Weighted clusters for the spin-1 Heisenberg model on a 3/8-depleted simple cubic lattice, J = (−0.2, 1, 1)

Spins 1 sit on an infinite simple cubic lattice with 3/8 of its sites removed. Its 3D cell has five sites (A1, A2, B1, B2, C), and B2(−1,0,0) is B2 shifted by (−1,0,0) cells. Each cell's ten bonds form three symmetry classes:
class 1, J₁ = −0.2: A1–B2, A1–B2(−1,0,0), A2–B1, A2–B1(−1,0,0) (making chains)
class 2, J₂ = 1: B1–C, B1–C(−1,0,0), B2–C(0,1,0), B2–C(−1,1,0) (making one-dimensional strands)
class 3, J₃ = 1: A1–A2, A1–A2(0,0,−1) (making chains)
H = Σ J Sᵢ·Sⱼ counts each bond once, with ħ = 1. Bound the ground-state energy per site, e.

Bounds are rounded outwards (lower ones down, upper ones up). Gaps and percentages come from the printed numbers.

Let c₁, c₂, c₃ be the means of ⟨S·S⟩ over each class. Then e = −0.16 c₁ + 0.8 c₂ + 0.4 c₃. Adding angular momenta shows −c₁ ≥ −1 on a bond, 2c₃ ≥ −3 on a two-arm star (A1, A2, A2(0,0,−1)) and 4c₂ ≥ −5 on a four-arm star (C, B1, B1(1,0,0), B2(0,−1,0), B2(1,−1,0)). Multiplying by 0.16, 0.2 and 0.2 and summing gives e ≥ −1.7600.

Any state bounds e from above. These repeat a unit along the given cell vectors, perhaps with commuting or disjoint gates on top, so that interval arithmetic can evaluate them on the infinite lattice.
optimized unit | repeated by | e ≤
ten unentangled spins | (1,0,0) (0,2,1) (0,0,1) | −1.36 + 10⁻⁶
ten spins with 20 commuting gates exp(−iθSᶻSᶻ), one a bond, in local axes | (1,0,0) (0,2,1) (0,0,1) | −1.5886
one 10-site cluster | (1,0,0) (0,2,1) (0,0,1) | −1.4875
one 10-site cluster joined by two 3-site and two 2-site gates | (1,0,0) (0,2,1) (0,0,1) | −1.6284

For Anderson's cluster bound, spread one cell's total couplings, −0.8 for c₁, 4 for c₂ and 2 for c₃, over the matching terms in a cluster, to make an operator W. Averaged over its symmetry copies, ⟨W⟩ = 5e in the ground state, so e ≥ λ/5 for its lowest eigenvalue λ. The weights can be tuned, and other terms added with weights that cancel over equivalent places, since neither changes that average. These are five of 27 clusters tried with tuned weights, each the best trade-off of bound and simplicity in its size range, except IV, picked as a weaker contrast:
I, a class-1 bond with four of its six neighbours: A1, B2, C(−1,1,0), C(0,1,0), A2, A2(0,0,−1)
II, a class-1 bond with four of its six neighbours and one further site: A1, B2, B2(−1,0,0), C(−1,1,0), B1(0,1,0), A2, A2(0,0,−1)
III, A1 with its four neighbours and three further sites: A1, B2, B2(−1,0,0), C(−1,1,0), A2, A2(0,0,−1), B1(0,1,0), B1(−1,1,0)
IV, A1 with its four neighbours and three further sites: A1, B2, B2(−1,0,0), C(−1,1,0), A2, A2(0,0,−1), A1(0,0,1), A1(0,0,−1)
V, A1 with its four neighbours and five further sites: A1, B2, B2(−1,0,0), C(−1,1,0), A2, A2(0,0,−1), A1(0,0,1), A1(0,0,−1), B1(0,1,0), B1(−1,1,0)

The table has certified lower bounds on e, with the number of free weights in brackets. The gap is from a row's best bound to the best trial state's energy, relative to that energy's magnitude, 1.6284.
cluster | sites | bonds by class | equal weights | tuned weights | added pair terms | added four-site terms | gap | seconds
I | 6 | 1+2+2 | −1.8737 | −1.8737 (1) | −1.8737 (2) | none free | 15% | <0.1
II | 7 | 2+3+2 | −1.7893 | −1.7891 (3) | −1.7891 (8) | −1.7891 (18) | 9.9% | 0.2
III | 8 | 2+4+2 | −1.7207 | −1.7206 (1) | −1.7206 (4) | −1.7206 (7) | 5.7% | 0.3
IV | 8 | 2+2+4 | −1.8889 | −1.8722 (1) | −1.8708 (4) | none free | 15% | 0.5
V | 10 | 2+4+4 | −1.7058 | −1.6843 (2) | −1.6827 (8) | not run | 3.3% | 8
On V, tuned weights close 28% of the gap from −1.7058 and added pair terms 2.1%. The 7 sites of II beat the 8 of IV by 0.0817.

Number the sites of V from 1 to 10. Each row's terms share its weight evenly.
for | terms | equal weight | mean in a ground state of that W | tuned weight
c₁ | 1–2, 1–3 | −0.8 | 0.875 | −0.8
c₂ | 2–4, 3–4 | 2 | −1.231 | 2.1
c₂ | 4–9, 4–10 | 2 | −1.263 | 1.9
c₃ | 1–5, 1–6 | 1 | −1.183 | 1.5
c₃ | 5–7, 6–8 | 1 | −1.656 | 0.5
Equal weights let c₃ be −1.656 on 5–7 but −1.183 on the equivalent 1–5. Tuning gives these two terms the weights 0.25 and 0.75, and both means become −1.384 in a mixture of the tuned W's lowest states. For total Sᶻ = 2, 3, 4, 5, 6, W's lowest levels are −8.4222, −8.4222, −8.4222, −7.8445, −7.0709, and no other sector goes below the least of them. With these rounded weights, interval Cholesky factorization proves W ≥ −8.4222, so e ≥ −1.6845. The table's −1.6843 comes from a separate certificate, with the weights tuned to seven decimals.

That optimum still tells apart operators that the lattice makes equivalent. Added terms equalize the set below, the best of up to four tried, using one of the six further free weights.
added terms | mean beforehand | weight
S·S on 1–7, 1–8 | 0.924 | 0.56
S·S on 5–6 | 0.906 | −0.56
The five earlier weights are now −0.8, 2.06, 1.94, 1.2, 0.8. With this rounding, W ≥ −8.4138, so e ≥ −1.6828, a gain of 0.0017. The table's −1.6827 comes from a separate certificate, with all eight free weights tuned to seven decimals.

The best lower bound is the table's entry for V with added pair terms, whose certificate isn't printed. So −1.6827 ≤ e ≤ −1.6284, which is 0.2684 to 0.3227 below the unentangled state's −1.36. Quantum Monte Carlo on 960 sites at temperature 1/20 gives an uncertified −1.6374 ± 0.0003, 83% of the way from the lower bound to the upper.
uncertified mean | optimum of cluster V | best trial state | difference × coefficient in e
c₁ | 0.8273 | 0.7669 | 0.0097
c₂ | −1.2467 | −1.2155 | 0.0250
c₃ | −1.3822 | −1.3333 | 0.0196
The last column adds up to 0.0543, which is cluster V's gap.

Retuning cluster III, without added terms, at other values of J₃ gives these bounds, beside its uncertified means:
J₃ | e ≥ | c₁ | c₂ | c₃
0.25 | −1.2859 | 0.93 | −1.25 | −1.40
0.5 | −1.4281 | 0.89 | −1.25 | −1.44
0.75 | −1.5736 | 0.86 | −1.25 | −1.46
1.25 | −1.8684 | 0.82 | −1.25 | −1.48
1.5 | −2.0168 | 0.80 | −1.25 | −1.49
2 | −2.3145 | 0.78 | −1.25 | −1.49
Used as a trial state at another J₃, the original ground state has energy e + (0.4 c₃)(J₃ − 1), which can't be below that row's bound. Since e ≤ −1.6284, J₃ = 2 gives c₃ ≥ (−2.3145 + 1.6284)/0.4 ≥ −1.716 and J₃ = 0.25 gives c₃ ≤ (−1.2859 + 1.6284)/(−0.3) ≤ −1.141.